Effective mass along ∇x from the ground state's density, in a hexagonal lattice with plane group p6mm

In the infinite continuum, H = −∇² + (∇²√ρ)/√ρ has ground state √ρ, where

ρ = 1 − 0.15 C₁
C₁ = cos(4x − 3y) + cos(4x − y) + cos(3x − 4y) + cos(3x + y) + cos(x − 4y) + cos(x + 3y)

The coordinates are the phases of the reciprocal basis vectors, in which ∇² = ∂x² + ∂x∂y + ∂y². For small k along ∇x the lowest band is φ|k|². Bound φ = m/m*, which is also a mean-field condensate's superfluid fraction at this density.

Bounds are rounded outwards (lower ones down, upper ones up). Percentages come from the printed numbers.

For periodic u, the state √ρ exp(iκ(x + u)) has energy κ²J, where J = ⟨ρ|∇(x + u)|²⟩ is a mean over the cell. The best u is exact to order κ², so φ = min J. Subdivision and a term-by-term estimate prove 0.1 ≤ ρ ≤ 1.46, so φ ≥ 0.1. By Cauchy–Schwarz, any conserved current also gives a lower bound. A uniform one gives φ ≥ 1/⟨1/ρ⟩ ≥ 0.90. At fixed x, ρ averages to 1, so no u(x) improves on φ ≤ 1.

Any u has a residual r = ∇·ρ∇(x + u), and correcting it would lower J by exactly ⟨r (−∇·ρ∇)⁻¹ r⟩. Replacing ρ there by its extremes puts the minimum between J − R/0.1 and J − R/1.46, where R = ⟨r (−∇²)⁻¹ r⟩. These 18 waves are needed, with −∇²f = tf:

wave | t | mean square
f₁ = sin(4x − y) + sin(3x + y) | 13 | 1
f₂ = sin(4x − 3y) + sin(x + 3y) | 13 | 1
f₃ = sin(3x − 4y) − sin(x − 4y) | 13 | 1
f₄ = sin(2x − y) + sin(x + y) | 3 | 1
f₅ = sin 2x | 4 | 1/2
f₆ = sin 2y + sin(2x − 2y) | 4 | 1
f₇ = sin 5x | 25 | 1/2
f₈ = sin 5y + sin(5x − 5y) | 25 | 1
f₉ = sin(6x − 3y) + sin(3x + 3y) | 27 | 1
f₁₀ = sin(7x − 2y) + sin(5x + 2y) | 39 | 1
f₁₁ = sin(7x − 5y) + sin(2x + 5y) | 39 | 1
f₁₂ = sin(5x − 7y) − sin(2x − 7y) | 39 | 1
f₁₃ = sin(8x − 4y) + sin(4x + 4y) | 48 | 1
f₁₄ = sin 7x | 49 | 1/2
f₁₅ = sin 7y + sin(7x − 7y) | 49 | 1
f₁₆ = sin(8x − 2y) + sin(6x + 2y) | 52 | 1
f₁₇ = sin(8x − 6y) + sin(2x + 6y) | 52 | 1
f₁₈ = sin(6x − 8y) − sin(2x − 8y) | 52 | 1

∇x·∇C₁ = −3.5 f₁ − 2.5 f₂ − f₃. So u = 0 has r = 0.525 f₁ + 0.375 f₂ + 0.15 f₃ and R = 0.525²×1/13 + 0.375²×1/13 + 0.15²×1/13 ≈ 0.03375, giving 0.662 ≤ φ ≤ 0.977, which gains nothing from below. Next vary u in f₁, f₂ and f₃.

−∇·(C₁∇f₁) = (13/4) f₂ + (13/4) f₃ + f₆ + (25/4) f₈ + (27/4) f₉ + (39/4) f₁₀ + (39/4) f₁₁ + 12 f₁₃ + (49/2) f₁₄ + 13 f₁₆
−∇·(C₁∇f₂) = (13/4) f₁ − (13/4) f₃ + (3/4) f₄ − f₆ + (25/2) f₇ + (39/4) f₁₀ + (39/4) f₁₂ + 12 f₁₃ + (49/4) f₁₅ + 13 f₁₇
−∇·(C₁∇f₃) = (13/4) f₁ − (13/4) f₂ − (3/4) f₄ + 2 f₅ − (25/4) f₈ + (27/4) f₉ + (39/4) f₁₁ − (39/4) f₁₂ + (49/4) f₁₅ + 13 f₁₈

With coefficients c₁, c₂ and c₃, J = 1 − 1.05 c₁ − 0.75 c₂ − 0.3 c₃ + 13 c₁² − 0.975 c₁c₂ − 0.975 c₁c₃ + 13 c₂² + 0.975 c₂c₃ + 13 c₃². Near its minimum, u = 0.042 f₁ + 0.03 f₂ + 0.012 f₃ has J ≈ 0.9649 and
r = −0.000525 f₁ − 0.000375 f₂ − 0.00015 f₃ + 0.002025 f₄ + 0.0036 f₅ + 0.0018 f₆ + 0.05625 f₇ + 0.028125 f₈ + 0.054675 f₉ + 0.1053 f₁₀ + 0.078975 f₁₁ + 0.026325 f₁₂ + 0.1296 f₁₃ + 0.15435 f₁₄ + 0.077175 f₁₅ + 0.0819 f₁₆ + 0.0585 f₁₇ + 0.0234 f₁₈.
Then R ≈ 0.00159 (its largest parts being 22% from f₁₃, 18% from f₁₀ and 15% from f₁₄), so 0.949 ≤ φ ≤ 0.964. The best u has the symmetry of ∇x·∇ρ, and all such waves up to a cutoff give:

symmetrized waves in u | J ≤ | φ ≥ | φ ≤ | width/(1 − φ) | time
14 with t ≤ 13 | 0.965 | 0.949 | 0.964 | 40% | 0.6 ms
31 with t ≤ 31 | 0.965 | 0.949 | 0.964 | 40% | 0.6 ms
69 with t ≤ 75 | 0.9629 | 0.9613 | 0.9628 | 4.0% | 0.8 ms
156 with t ≤ 169 | 0.96265 | 0.96247 | 0.96264 | 0.45% | 6 ms
346 with t ≤ 373 | 0.9626157 | 0.9626080 | 0.9626152 | 0.019% | 16 ms

So 1.0388367 ≤ m*/m ≤ 1.0388445. Second order in ρ − 1 gives 1 − 0.03375, which is provably too high, by about 9.7% of 1 − φ.

Changing the modulation gives:

ρ | second order | certified φ
1 − 0.075 C₁ | 0.9916 | [0.9912, 0.9913]
1 + 0.075 C₁ | 0.9916 | [0.9916, 0.9917]